Raising a lower bound with batches of operators: 7 electrons in 6 orbitals of BS at 1.40 Å

BS, with its nuclei 1.40 Å apart along z. We keep 7 electrons in 6 localized ROHF/cc-pVDZ orbitals of the doublet, and freeze the other 14. Filled in the mean field: 1 = σ(B–S), 2 = πx(B–S), 3 = πy(B–S). Half filled: 4 = sp(B). Empty: 5 = πy*(B–S), 6 = σ*(B–S).

Let a_p and b_p remove an up and a down electron from orbital p, and E_pq = a_p†a_q + b_p†b_q. Then H = Σ h_pq E_pq + ½ Σ (pq|rs) (E_pq E_rs − δ_qr E_ps) is defined by these rounded integrals, with h_pq = h_qp and (pq|rs) = (qp|rs) = (rs|pq). Any others are set to zero. That can drop small repulsion integrals, apart from their mean field, which we add to h. With that and the rounding, this H is only a model of the active space. Energies are in millihartree.
h11 = −3787, h22 = −2822, h33 = −2822, h44 = −2385, h55 = −2420, h66 = −2184, h14 = 195, h16 = 48, h35 = −7, h46 = −149
(11|11) = 668, (11|22) = 475, (11|33) = 475, (11|44) = 376, (11|55) = 435, (11|66) = 524, (22|22) = 438, (22|33) = 395, (22|44) = 304, (22|55) = 355, (22|66) = 413, (33|33) = 438, (33|44) = 304, (33|55) = 382, (33|66) = 413, (44|44) = 541, (44|55) = 406, (44|66) = 368, (55|55) = 426, (55|66) = 404, (66|66) = 462
(12|12) = 76, (13|13) = 76, (14|14) = 24, (15|15) = 24, (16|16) = 79, (23|23) = 21, (24|24) = 10, (26|26) = 26, (34|34) = 10, (35|35) = 84, (36|36) = 26, (45|45) = 48, (46|46) = 28, (56|56) = 34
(11|14) = −72, (11|35) = 12, (11|46) = 27, (22|14) = −36, (22|16) = −26, (22|35) = −24, (22|46) = 28, (33|14) = −36, (33|16) = −26, (33|35) = −32, (33|46) = 28, (44|14) = 21, (44|16) = 51, (44|35) = 86, (44|46) = −54, (55|16) = 31, (55|35) = 41, (66|14) = −39, (66|46) = 14
(13|15) = 11, (13|45) = 24, (13|56) = 43, (14|16) = 17, (14|35) = 19, (14|46) = −11, (15|34) = 10, (15|36) = 20, (15|45) = 21, (15|56) = 15, (16|35) = 61, (16|46) = −19, (34|45) = 19, (35|46) = −20, (45|56) = 19

E₀ is the lowest energy of this finite-basis H for 7 electrons with total spin 1/2. ⟨H⟩ is linear in the moments γ_pq = ⟨E_pq⟩ and Γ(pq|rs) = ⟨E_pq E_rs⟩ − δ_qr γ_ps, the spin-free one- and two-electron reduced density matrices (RDMs). As H is real, we can take the state to be real, with γ_pq = γ_qp and Γ(pq|rs) = Γ(rs|pq) = Γ(qp|sr). Minimizing ⟨H⟩ over all values of the moments that meet a chosen set of necessary conditions is a semidefinite program, and gives a lower bound (the variational 2-RDM method, or bootstrap).

Our operators are the excitations E_pq, the triplet excitations M_pq = √6 b_p†a_q, the singlet pairs S_pq = b_q a_p + b_p a_q, the triplet pairs T_pq = √6 a_q a_p, the hole pairs S† and T†, and c_p = √2 a_p and c†. The square roots only clear fractions. Averaging a state over all directions of its spin leaves γ and Γ unchanged, so we always do so, for trial states too. Then γ and Γ determine the averages of our operators' products.

The N-representability conditions that we impose are:
- Sum rules, two for the number of electrons and one for the total spin: Σ γ_pp = 7, Σ_r Γ(pq|rr) = 6γ_pq and Σ Γ(pq|qp) = −12.
- Box bounds: 0 ≤ γ_pp ≤ 2, 0 ≤ Γ(pp|qq) ≤ 4, and any other γ is within ±1 and Γ within ±2.
- ⟨A†A⟩ ≥ 0 for each single operator A above.
- The square O†O has ⟨O†O⟩ ≥ 0 for every real combination O of the operators in a chosen basis, so that their moment matrix ⟨A†B⟩ is positive semidefinite. It has a block for each type of operator, and the constant 1 counts as type E. Complete blocks give the P (S, T), Q (S†, T†) and G (E, M) conditions.

This H is small enough to diagonalize, so we do that first. To make a trial state, we take the main kets of the exact lowest state, and optimize and round their amplitudes. This trial state, which we don't normalize, gives an upper bound. In its kets, pq creates the singlet pair a_p†b_q† + a_q†b_p†, pp creates a_p†b_p†, and a lone p creates a_p†.
ψ = 200|11 22 33 4⟩ − 22|11 22 55 4⟩ − 12|11 22 34 5⟩ − 6|22 33 66 4⟩ − 4|16 22 35 4⟩ + 4|22 33 55 1⟩ + 3|11 22 35 6⟩ − 3|11 22 66 4⟩ − 3|11 33 66 4⟩ − 3|13 22 44 5⟩ + 3|13 22 56 4⟩ + 2|22 33 44 6⟩ − 2|22 33 55 4⟩ − 2|22 33 66 1⟩
Its energy is U ≈ −12766.811, and its correlation energy, counted from its first ket, is 22. The orbitals hold 1.99, 2.00, 1.96, 1.00, 0.04 and 0.01 electrons. By the gap we mean U minus the lower bound, and by a gain or loss a rise or fall of the lower bound. We also solve with complete blocks beforehand, and use that bound and E₀ to judge our progress and decide when to stop.

We start with these operators in the basis:
Complete blocks: S†, T†
The bound is then −13067.

For a large molecule, one solve for each operator is too slow, so here we add batches of up to 5. A candidate is an operator or small group that would give its block a negative eigenvalue at the minimizer, and its square is that of the lowest eigenvector. In each round we shortlist up to 80 candidates, by cheap estimates that use ψ. Choices are made before rounding, and ties or very near ties are broken arbitrarily. Gains, losses and computed bounds follow from the rounded gaps, so a very small gain or loss shows as zero. Moments, matrix entries, weights and other diagnostics are each rounded from unrounded values, so they can disagree in the last digits, or show as zero when small. Numbers are computed in floating point unless they are called proved. Proved bounds are rounded outwards, and the windows between them come from the printed numbers, as do percentages. By the minimizer we mean the optimal moments, taken near their analytic centre if they aren't unique.

If a square averages to −v at the minimizer, forcing it up to zero should raise the bound by about kv²/2, where k is its stiffness. A new operator often gains more than that, since it allows other squares too. One extra solve gives the stiffness of every square: 1/k = gᵀ(∇²Φ)⁻¹g, where g is the gradient of that average with respect to the independent moments, and Φ = −μ Σ log det is the interior-point solver's barrier, summed over the blocks and scalar inequalities, at the central path's point with μ = gap/200.

Candidates can overlap, if they push the minimizer the same way. With C_ij = g_iᵀ(∇²Φ)⁻¹g_j, the overlap of two is C_ij/√(C_ii C_jj), and a batch's joint estimate is the maximum of w·v − wᵀCw/2 over weights w ≥ 0. We fill batches in several ways: by violation per operator, by estimate per operator, by whatever adds most to the joint estimate per operator, and by estimate within each of the two most promising blocks, if that gives a full batch that is new. To offset the factors √6, we divide the violations in blocks M, T and T† by 3 before comparing them. We then solve again for each batch and keep the best. The gains of single candidates and pairs are shown only for comparison, and the pairs are mostly those with the lowest and highest overlaps.

The dual solution is a certificate: it writes ⟨H⟩ as the bound plus nonnegative terms, such as weighted squares. A term's slack is its value in ψ, so the slacks add up to the gap and show where the bound, or ψ, falls short. In a tight certificate, an operator's square can therefore have a large weight only if the operator nearly annihilates ψ. A certificate's split into squares isn't unique, so squares that we quote in different places can come from different splits.

Round 1. The gap is 300.
Terms with most slack, taking at most one from each block: the square of S46† + 0.62 S66† + 0.61 S55† + 0.45 S11† + … with weight 25 has 88; the square of T34† − 0.82 T45† − 0.63 T36† − 0.3 T13† + … with weight 22 has 46.
The off-diagonal moments that lower the minimizer's energy most, relative to ψ, are Γ(35|44) = −0.83 (0.05 in ψ; coefficient 172 in ⟨H⟩, counting every term with this moment), Γ(45|56) = −2 (0.00 in ψ; coefficient 38 in ⟨H⟩), Γ(35|64) = 0.82 (0.00 in ψ; coefficient −40 in ⟨H⟩) and Γ(33|46) = −0.52 (0.00 in ψ; coefficient 56 in ⟨H⟩).
The candidates in any of the batches:
add | lowest eigenvector of the enlarged matrix | eigenvalue −v | eigenvector's square in ψ | k | kv²/2 | gain
E35, E46, E66 | 0.6 E66 + 0.6 E46 − 0.6 E35 | −1.6 | 0.02 | 110 | 141 | 82
E45, E65 | 0.7 E45 + 0.7 E65 | −1.7 | 0.03 | 35 | 51 | 27
E54, E56 | 0.8 E56 + 0.6 E54 | −1.7 | 0.41 | 29 | 42 | 25
M46, M55 | 0.7 M55 − 0.7 M46 | −3.0 | 0.02 | 15 | 68 | 35
T36, T45 | 0.7 T36 + 0.7 T45 | −1.2 | 0.04 | 250 | 180 | 35
Some pairs of them:
one | other | overlap | gain from both
E35, E46, E66 | M46, M55 | 0.05 | 84
E45, E65 | E54, E56 | 0.93 | 46
E45, E65 | M46, M55 | 0.80 | 35
E45, E65 | T36, T45 | 0.18 | 38
The batches:
filled by | candidates | sum of estimates | joint estimate | gain
most violated | E54, E56; E45, E65 | 93 | 53 | 46
highest estimates | T36, T45; E35, E46, E66 | 321 | 228 | 82
best joint estimate | T36, T45; M46, M55 | 248 | 230 | 46
block E only | E35, E46, E66; E45, E65 | 192 | 146 | 82
We keep E35, E46, E66, T36 and T45. Since E35 puts an electron into the nearly full πy(B–S), it nearly annihilates ψ, and its square averages to only 0.034 there. The new certificate has E35 in the square of E35 − 0.95 E66 − 0.64 E46, with weight 36.

Round 2. The gap is 218.1.
Terms with most slack: the square of S46† + 0.8 S55† + 0.68 S66† + 0.59 S11† + … with weight 17 has 82; the square of T13† + 0.8 T34† + 0.43 T36† − 0.33 T15† + … with weight 65 has 24.
The candidates in any of the batches:
add | eigenvector | −v | in ψ | k | kv²/2 | gain
E44 | 0.8 E46 − 0.5 E44 − 0.1 E35 + … | −0.68 | 0.31 | 24 | 5.5 | 3.7
E53 | 0.9 E46 − 0.4 E53 − 0.4 E35 + 0.09 E66 | −0.36 | 0.22 | 140 | 9.1 | 13.6
E56, E65 | 0.7 E56 + 0.7 E65 | −1.1 | 0.02 | 20 | 12 | 6.2
E61 | 0.7 E35 − 0.5 E46 − 0.5 E66 + 0.2 E61 | −0.091 | 0.077 | 880 | 3.6 | 5.4
E64 | 0.7 E35 − 0.6 E64 + 0.3 E66 − 0.2 E46 | −0.47 | 0.30 | 54 | 6.0 | 11.1
S44, S46 | 0.7 S44 − 0.7 S46 | −1.3 | <0.01 | 16 | 14 | 4.5
S45, S56 | 0.7 S45 + 0.7 S56 | −0.82 | 0.012 | 55 | 18 | 15.9
S55, S66 | 0.7 S66 + 0.7 S55 | −2.0 | 0.03 | 5.0 | 10 | 5.2
Some pairs of them:
one | other | overlap | gain from both
E44 | S44, S46 | 0.98 | 5.4
E44 | S45, S56 | −0.78 | 41.9
E53 | S55, S66 | −0.21 | 30.4
E56, E65 | S55, S66 | 0.99 | 6.2
The batches:
filled by | candidates | sum of estimates | joint estimate | gain
most violated | S55, S66; E44; S44, S46 | 29.5 | 44 | 78.8
highest estimates | S45, S56; E53; S44, S46 | 41.1 | 129 | 59.4
best joint estimate | S45, S56; E44; E53; E61 | 36.2 | 123 | 72.1
block E only | E53; E64; E44; E56, E65 | 32.6 | 31 | 49.4
We keep E44, S44, S46, S55 and S66. The new certificate has E44 in the square of E66 − 0.94 E35 + 0.71 E46 − 0.024 E44, with weight 33.

Round 3. The gap is 139.3.
Terms with most slack: the square of S45† + 0.84 S13† + 0.75 S56† + 0.54 S15† + … with weight 29 has 55; the square of T13† + 0.81 T34† + 0.47 T36† − 0.33 T15† + … with weight 58 has 27.
Off the diagonal, the energy is lowered most by Γ(45|56) = −1.38 (0.00 in ψ; coefficient 38 in ⟨H⟩), Γ(16|35) = −0.48 (−0.11 in ψ; coefficient 122 in ⟨H⟩), Γ(16|44) = −0.28 (0.00 in ψ; coefficient 102 in ⟨H⟩) and Γ(35|46) = 0.61 (0.03 in ψ; coefficient −40 in ⟨H⟩).
The candidates in any of the batches:
add | eigenvector | −v | in ψ | k | kv²/2 | gain
1 | 0.6 E35 + 0.5 E44 − 0.3 E66 − 0.5 + … | −0.087 | 0.013 | 1100 | 4.2 | 5.6
E45, E65 | 0.7 E45 + 0.7 E65 | −1.3 | 0.03 | 81 | 68 | 31.1
E53 | 0.8 E46 − 0.5 E35 − 0.3 E53 + 0.2 E66 + … | −0.27 | 0.15 | 240 | 8.7 | 14.0
E54, E56 | 0.8 E56 + 0.6 E54 | −1.1 | 0.35 | 48 | 29 | 31.0
M46, M55 | 0.7 M55 − 0.7 M46 | −2.6 | 0.02 | 27 | 91 | 33.8
S16 | 0.7 S16 − 0.6 S66 − 0.3 S46 − 0.09 S55 + … | −0.25 | 0.008 | 92 | 2.9 | 6.0
S33 | 0.7 S55 + 0.7 S66 + 0.2 S33 + 0.2 S46 + … | −0.14 | 0.059 | 130 | 1.3 | 2.7
S35 | 0.7 S35 + 0.7 S66 − 0.2 S44 + 0.09 S55 + … | −0.14 | 0.006 | 37 | 0.4 | 0.7
S45, S56 | 0.7 S45 + 0.7 S56 | −1.3 | 0.01 | 120 | 101 | 31.8
T56 | 0.7 T56 + 0.7 T45 − 0.07 T36 | −1.3 | 0.02 | 31 | 26 | 30.2
Some pairs of them:
one | other | overlap | gain from both
E45, E65 | E53 | −0.31 | 52.0
E45, E65 | E54, E56 | 0.87 | 40.8
E45, E65 | M46, M55 | 0.86 | 33.8
S16 | T56 | 0.01 | 39.2
The batches:
filled by | candidates | sum of estimates | joint estimate | gain
most violated | E45, E65; S45, S56; T56 | 195 | 95 | 34.6
highest estimates | M46, M55; S45, S56; T56 | 218 | 102 | 36.6
best joint estimate | M46, M55; E53; 1; S33 | 105.2 | 155 | 66.8
block E only | E45, E65; E54, E56; E53 | 105.7 | 100 | 59.5
block S only | S45, S56; S16; S33; S35 | 105.6 | 97 | 47.3
We keep the constant, E53, M46, M55 and S33.

Round 4. The gap is 72.5.
Slack in each block or other part of the certificate, leaving out any that rounds to zero: single operators 3, E 5, S 1, S† 35, T† 29.
Terms with most slack: the square of T13† − 0.35 T15† + 0.26 T36† + 0.19 T34† + … with weight 134 has 15; the square of S13† + 0.47 S15† + 0.23 S56† + 0.13 S45† + … with weight 147 has 11; the square of E46 − 0.73 E35 − 0.64 E44 + 0.72 + … with weight 57 has 4.4.
The candidates in any of the batches:
add | eigenvector | −v | in ψ | k | kv²/2 | gain
E11 | 0.5 E35 − 0.5 E66 − 0.4 E46 − 0.4 E11 + … | −0.029 | 0.024 | 3600 | 1.5 | 2.4
E16 | 0.7 E16 − 0.4 E46 − 0.3 E66 + 0.3 E53 + … | −0.39 | 0.069 | 170 | 13 | 27.1
E33 | 0.7 E46 − 0.4 E35 + 0.3 E33 + 0.3 E66 + … | −0.040 | 0.038 | 650 | 0.5 | 2.4
E36, E56 | 0.7 E56 − 0.7 E36 | −0.34 | 0.004 | 56 | 3.2 | 2.6
E41 | 0.8 E46 − 0.4 E35 + 0.2 E66 − 0.2 E41 + … | −0.035 | 0.078 | 970 | 0.6 | 2.1
E61 | 0.8 E35 − 0.4 E66 + 0.3 E61 − 0.2 + … | −0.16 | 0.12 | 650 | 8.3 | 12.4
M16 | 0.7 M55 − 0.7 M16 − 0.2 M46 | −0.50 | 0.018 | 45 | 5.6 | 6.2
S14 | 0.6 S46 + 0.5 S55 − 0.5 S66 + 0.2 S14 + … | −0.043 | 0.042 | 120 | 0.1 | 0.4
S16 | 0.7 S16 − 0.6 S66 − 0.3 S46 + 0.08 S55 + … | −0.34 | 0.008 | 100 | 5.8 | 8.4
S35 | 0.7 S35 + 0.5 S66 + 0.4 S55 + 0.1 S44 + … | −0.24 | 0.014 | 42 | 1.2 | 2.6
S36, S56 | 0.7 S36 − 0.7 S56 | −0.38 | 0.004 | 60 | 4.3 | 3.0
Some pairs of them:
one | other | overlap | gain from both
E11 | E16 | 0.48 | 29.5
E16 | S16 | 0.45 | 30.7
E33 | E61 | −0.28 | 17.0
E36, E56 | S36, S56 | 0.97 | 3.9
The batches:
filled by | candidates | sum of estimates | joint estimate | gain
most violated | E16; S16; S35; S36, S56 | 24.3 | 19 | 33.9
highest estimates | E16; E61; S16; M16; E11 | 34.2 | 23 | 42.2
best joint estimate | E16; M16; E61; E33; E41 | 28.0 | 26 | 43.0
block E only | E16; E61; E36, E56; E11 | 26.0 | 20 | 35.7
block S only | S16; S36, S56; S35; S14 | 11.4 | 12 | 12.6
We keep E16, E33, E41, E61 and M16. To see why E44 and E33 go together, note that E44|11 22 33 4⟩ = 0.5 E33|11 22 33 4⟩. So this ket of ψ is annihilated by E44 − 0.5 E33. Its square averages to 0.016 in ψ, against 1.0 for E44 alone. The new certificate has E33 in the square of E16 + 0.82 E35 − 0.78 E46 + 0.46 E44 − 0.4 E33 + …, with weight 83, and its cross terms with E33 supply 52 of the coefficient 56 of Γ(33|46) in ⟨H⟩.

Round 5. The gap is 29.49.
Slack by part: single operators 3.4, E 6.1, M 0.4, S 0.4, S† 15.1, T 0.1, T† 4.0.
Terms with most slack: the square of E46 − 0.86 E16 − 0.72 E35 − 0.53 E44 + … with weight 77 has 5; the square of S14† + 0.63 S16† − 0.23 S22† + 0.15 S35† + … with weight 92 has 5; the square of T34† + 0.95 T13† − 0.34 T15† + 0.15 T36† + … with weight 17 has 1.8.
The candidates in any of the batches:
add | eigenvector | −v | in ψ | k | kv²/2 | gain
E15, E45, E56 | 0.7 E15 + 0.5 E56 + 0.5 E45 | −0.14 | 0.008 | 300 | 2.9 | 3.17
E43, E45 | E45 + 0.2 E43 | −0.053 | 0.035 | 650 | 0.91 | 1.44
E55 | 0.6 E35 + 0.5 E55 − 0.4 E66 − 0.2 E46 + … | −0.029 | 0.018 | 770 | 0.32 | 1.95
E64 | 0.9 E35 + 0.3 E16 − 0.2 E64 − 0.2 E66 + … | −0.039 | 0.034 | 1200 | 0.91 | 3.08
M11 | 0.7 M46 + 0.5 M11 + 0.4 M16 − 0.4 M55 | −0.015 | 0.011 | 1400 | 0.16 | 0.38
M14 | 0.7 M14 − 0.6 M55 + 0.2 M16 + 0.08 M46 | −0.17 | 0.020 | 87 | 1.3 | 2.02
M15, M56 | 0.7 M56 − 0.7 M15 | −0.28 | 0.011 | 31 | 1.2 | 1.30
M53 | 0.6 M46 + 0.6 M16 − 0.5 M55 − 0.04 M53 | −0.0086 | 0.023 | 1900 | 0.07 | 0.16
S14 | 0.8 S55 − 0.4 S66 + 0.3 S14 + 0.07 S33 + … | −0.094 | 0.060 | 130 | 0.57 | 1.36
S16 | 0.7 S16 + 0.7 S55 + 0.09 S46 + 0.08 S33 + … | −0.18 | 0.005 | 77 | 1.2 | 1.49
S35 | 0.7 S35 + 0.6 S66 + 0.3 S55 + 0.09 S33 + … | −0.14 | 0.023 | 23 | 0.23 | 1.17
Some pairs of them:
one | other | overlap | gain from both
E15, E45, E56 | M15, M56 | 0.73 | 3.17
E55 | M15, M56 | −0.09 | 3.97
M11 | M14 | −0.33 | 2.72
M15, M56 | S16 | 0.97 | 1.51
The batches:
filled by | candidates | sum of estimates | joint estimate | gain
most violated | S16; S35; S14; M14; E64 | 4.21 | 4.0 | 8.68
highest estimates | S16; M14; E15, E45, E56 | 5.4 | 2.9 | 3.52
best joint estimate | S16; M14; E64; E43, E45 | 4.32 | 4.7 | 8.13
block E only | E15, E45, E56; E64; E55 | 4.13 | 4.1 | 8.51
block M only | M14; M15, M56; M11; M53 | 2.73 | 2.6 | 3.53
We keep E64, M14, S14, S16 and S35.

Round 6. The gap is 20.81.
Terms with most slack: the square of E16 + 0.75 E35 + 0.55 E44 − 0.55 E46 + … with weight 112 has 2.8; the square of S34† + 0.74 S13† + 0.55 S15† + 0.35 S45† + … with weight 50 has 2.8; the square of S45 with weight 81 has 1.4.
Off the diagonal, the energy is lowered most by γ46 = 0.030 (0.002 in ψ; coefficient −298 in ⟨H⟩), Γ(35|44) = 0.01 (0.05 in ψ; coefficient 172 in ⟨H⟩) and Γ(34|45) = −0.26 (−0.12 in ψ; coefficient 38 in ⟨H⟩).
The candidates in any of the batches:
add | eigenvector | −v | in ψ | k | kv²/2 | gain
E14 | 0.7 E35 + 0.6 E14 − 0.2 E66 + 0.2 E16 + … | −0.015 | 0.013 | 4200 | 0.47 | 1.17
E22 | 0.7 E46 − 0.4 E44 + 0.4 E22 − 0.4 + … | −0.017 | 0.0064 | 1800 | 0.26 | 1.42
E31, E56 | 0.9 E56 + 0.4 E31 | −0.015 | 0.0023 | 4400 | 0.50 | 1.17
E36, E56 | 0.7 E36 + 0.7 E56 | −0.12 | 0.004 | 11 | 0.08 | 0.06
E55 | 0.8 E46 − 0.5 E55 + 0.2 E66 − 0.2 E16 + … | −0.025 | 0.018 | 1300 | 0.41 | 1.47
S11 | 0.8 S66 + 0.4 S55 + 0.2 S44 + 0.06 S11 + … | −0.014 | 0.018 | 3600 | 0.35 | 0.50
S34, S45 | S45 + 0.2 S34 | −0.056 | 0.035 | 970 | 1.5 | 2.40
S36, S56 | 0.7 S36 + 0.7 S56 | −0.11 | 0.004 | 12 | 0.07 | 0.05
T56 | 0.7 T56 − 0.6 T36 + 0.4 T45 | −0.14 | 0.011 | 15 | 0.15 | 0.32
Some pairs of them:
one | other | overlap | gain from both
E22 | S34, S45 | −0.28 | 4.06
E31, E56 | E55 | 0.04 | 2.62
E36, E56 | S36, S56 | 1.00 | 0.06
E36, E56 | T56 | 0.99 | 0.45
The batches:
filled by | candidates | sum of estimates | joint estimate | gain
most violated | E36, E56; S36, S56; T56 | 0.30 | 0.14 | 0.45
highest estimates | S34, S45; E14; E55; S11 | 2.73 | 3.7 | 5.74
best joint estimate | S34, S45; E55; E14; S11 | 2.73 | 3.7 | 5.74
block E only | E14; E55; E31, E56; E22 | 1.64 | 1.3 | 3.97
We keep E14, E55, S11, S34 and S45. The sum E33 + E55 counts the electrons in πy(B–S) and πy*(B–S) together, and that number fluctuates much less than its parts: its variance is 0.0028 in ψ, against 0.059 for E55 alone. The new certificate has E55 in the square of E16 + 0.94 E44 + 0.86 E55 + 0.69 E35 + 0.5 E33 + 0.21 E53 − 1.97 + …, with weight 39, and its cross terms with E55 supply 60 of the coefficient 82 of Γ(35|55) in ⟨H⟩.

Round 7. The gap is 15.07.
Terms with most slack: the square of E16 + 0.75 E35 + 0.66 E44 − 0.69 + … with weight 139 has 2.1; the square of S22† + 0.92 S11† + 0.43 S33† + 0.14 S66† + … with weight 50 has 1.8.
Off the diagonal, the energy is lowered most by γ46 = 0.036 (0.002 in ψ; coefficient −298 in ⟨H⟩), Γ(35|35) = −0.27 (−0.21 in ψ; coefficient 84 in ⟨H⟩) and Γ(16|16) = −0.11 (−0.06 in ψ; coefficient 79 in ⟨H⟩).
The candidates in any of the batches:
add | eigenvector | −v | in ψ | k | kv²/2 | gain
E11 | 0.5 E33 − 0.4 E44 + 0.4 E55 − 0.4 E11 + … | −0.0036 | 0.0033 | 7500 | 0.05 | 0.37
E22 | 0.6 E46 − 0.5 E44 + 0.3 E22 − 0.3 + … | −0.0024 | 0.0047 | 30000 | 0.09 | 0.37
E36, E56 | 0.7 E36 + 0.7 E56 | −0.24 | 0.004 | 15 | 0.43 | 0.25
M22 | 0.7 M22 + 0.5 M46 − 0.4 M55 + 0.2 M14 + … | −0.013 | 0.0092 | 770 | 0.07 | 0.30
M36, M56 | 0.7 M56 − 0.7 M36 | −0.22 | 0.010 | 16 | 0.39 | 0.22
M61 | 0.9 M16 + 0.3 M14 − 0.3 M55 − 0.05 M61 + … | −0.010 | 0.0076 | 2000 | 0.10 | 0.19
M66 | 0.8 M66 − 0.6 M14 + 0.1 M46 + 0.07 M55 + … | −0.013 | 0.0088 | 3500 | 0.30 | 0.50
S13 | S45 + 0.1 S34 + 0.019 S13 | −0.00074 | 0.013 | 38000 | 0.01 | 0.06
S15 | S45 + 0.2 S15 + 0.1 S34 | −0.0016 | 0.014 | 16000 | 0.02 | 0.08
S22 | S66 − 0.2 S55 − 0.09 S46 + 0.07 S22 + … | −0.021 | 0.019 | 1900 | 0.42 | 0.98
S36, S56 | 0.7 S36 + 0.7 S56 − 0.06 S45 − 0.04 S34 | −0.24 | 0.004 | 15 | 0.43 | 0.30
T56 | 0.7 T36 − 0.7 T56 − 0.2 T45 | −0.23 | 0.009 | 16 | 0.42 | 0.28
Some pairs of them:
one | other | overlap | gain from both
E11 | T56 | −0.11 | 0.57
E22 | S22 | −0.27 | 1.29
E36, E56 | S36, S56 | 1.00 | 0.31
M36, M56 | S36, S56 | 1.00 | 0.30
The batches:
filled by | candidates | sum of estimates | joint estimate | gain
most violated | E36, E56; S36, S56; T56 | 1.28 | 0.45 | 0.31
highest estimates | S22; T56; M66; E36, E56 | 1.57 | 1.1 | 1.94
best joint estimate | S22; T56; M66; E22; E11 | 1.28 | 1.5 | 2.29
block S only | S22; S36, S56; S15; S13 | 0.88 | 0.89 | 2.52
block M only | M66; M36, M56; M61; M22 | 0.86 | 0.71 | 1.08
We keep S13, S15, S22, S36 and S56.

Round 8. The gap is 12.55.
Slack by part: single operators 1.6, E 2.8, M 0.5, S 3.3, S† 3.4, T† 1.0.
The candidates in any of the batches:
add | eigenvector | −v | in ψ | k | kv²/2 | gain
E22 | 0.7 E46 − 0.5 E44 + 0.3 E22 − 0.3 + … | −0.0022 | 0.0052 | 28000 | 0.07 | 0.33
E36, E45 | 0.8 E36 − 0.6 E45 | −0.027 | 0.0073 | 22 | 0.01 | 0.00
M11 | 0.6 M55 − 0.6 M11 − 0.5 M46 − 0.3 M14 + … | −0.0065 | 0.018 | 3300 | 0.07 | 0.19
M13, M34, M56 | 0.7 M13 − 0.6 M56 + 0.3 M34 | −0.031 | 0.0076 | 2100 | 1.0 | 1.24
M66 | 0.7 M66 − 0.5 M14 + 0.4 M55 − 0.1 M16 + … | −0.019 | 0.010 | 2200 | 0.40 | 0.83
T15 | 0.9 T36 − 0.3 T45 + 0.2 T15 | −0.0082 | 0.0075 | 2400 | 0.08 | 0.12
T35, T46 | 0.7 T46 + 0.7 T35 | −0.056 | 0.011 | 5.2 | 0.01 | 0.00
Some pairs of them:
one | other | overlap | gain from both
E22 | M13, M34, M56 | −0.06 | 1.41
E36, E45 | M13, M34, M56 | −0.03 | 1.24
E36, E45 | T35, T46 | 1.00 | 0.00
M13, M34, M56 | T15 | 0.17 | 1.30
The batches:
filled by | candidates | sum of estimates | joint estimate | gain
most violated | E36, E45; T35, T46; M66 | 0.42 | 0.41 | 0.83
highest estimates | M66; M13, M34, M56; T15 | 1.48 | 1.2 | 1.91
best joint estimate | M66; M13, M34, M56; E22 | 1.47 | 1.3 | 2.14
block M only | M66; M13, M34, M56; M11 | 1.47 | 1.3 | 2.22
We keep M11, M13, M34, M56 and M66. Since M34 puts an electron into the nearly full πy(B–S), it nearly annihilates ψ, and its square averages to only 0.043 there. The new certificate has M34 in the square of M13 − 0.8 M56 + 0.52 M34, with weight 26.

With 40 operators added, the bound is −12777.14 and the gap is 10.33. We stop here to keep the program small.

Gains from completing one block: E → 3.61; M → 3.22; S → 0.00; T → 0.61.
Completing every block, which gives all of P, Q and G, would leave a gap of 4.91. Adding the T1 and T2 conditions as well, ⟨O†O + OO†⟩ ≥ 0 for every cubic O, would leave 1.067.

The sum-of-squares certificate for the conditions that we chose, rounded to rational numbers and verified in exact arithmetic, proves E₀ ≥ −12777.14. These are some of its main squares:
weight | operator | slack
284 | E16 − 0.29 E46 + 0.28 E44 − 0.37 + … | 0.8
172 | S13† + 0.08 S15† + 0.07 S56† + 0.05 S45† + … | 0.2
119 | S66 + 0.32 S16 + 0.07 S55 + 0.05 S11 + … | 0.5
81 | E35 + 0.43 E44 − 0.3 E33 + 0.18 E66 + … | 0.5
47 | S55 + 0.41 S35 + 0.23 S44 + 0.21 S46 + … | 0.6
36 | E55 + 0.94 E33 − 0.61 E66 − 1.88 + … | 0.3
Note that S13†|13 22 56 4⟩ = −2 S56†|11 22 33 4⟩ and S13†|16 22 35 4⟩ = S56†|11 22 33 4⟩. In ψ, |13 22 56 4⟩, |16 22 35 4⟩ and |11 22 33 4⟩ have amplitudes 3, −4 and 200, so they cancel in S13† + 0.05 S56†. Its square averages to 0.00091 in ψ, against 0.0058 for S13† alone.

With the trial state, we have proved −12777.14 ≤ E₀ ≤ −12766.81, a window of 10.33, or 47% of ψ's correlation energy. Our earlier diagonalization gave E₀ ≈ −12767.48, so the lower bound is off by 9.66 and the upper by 0.67.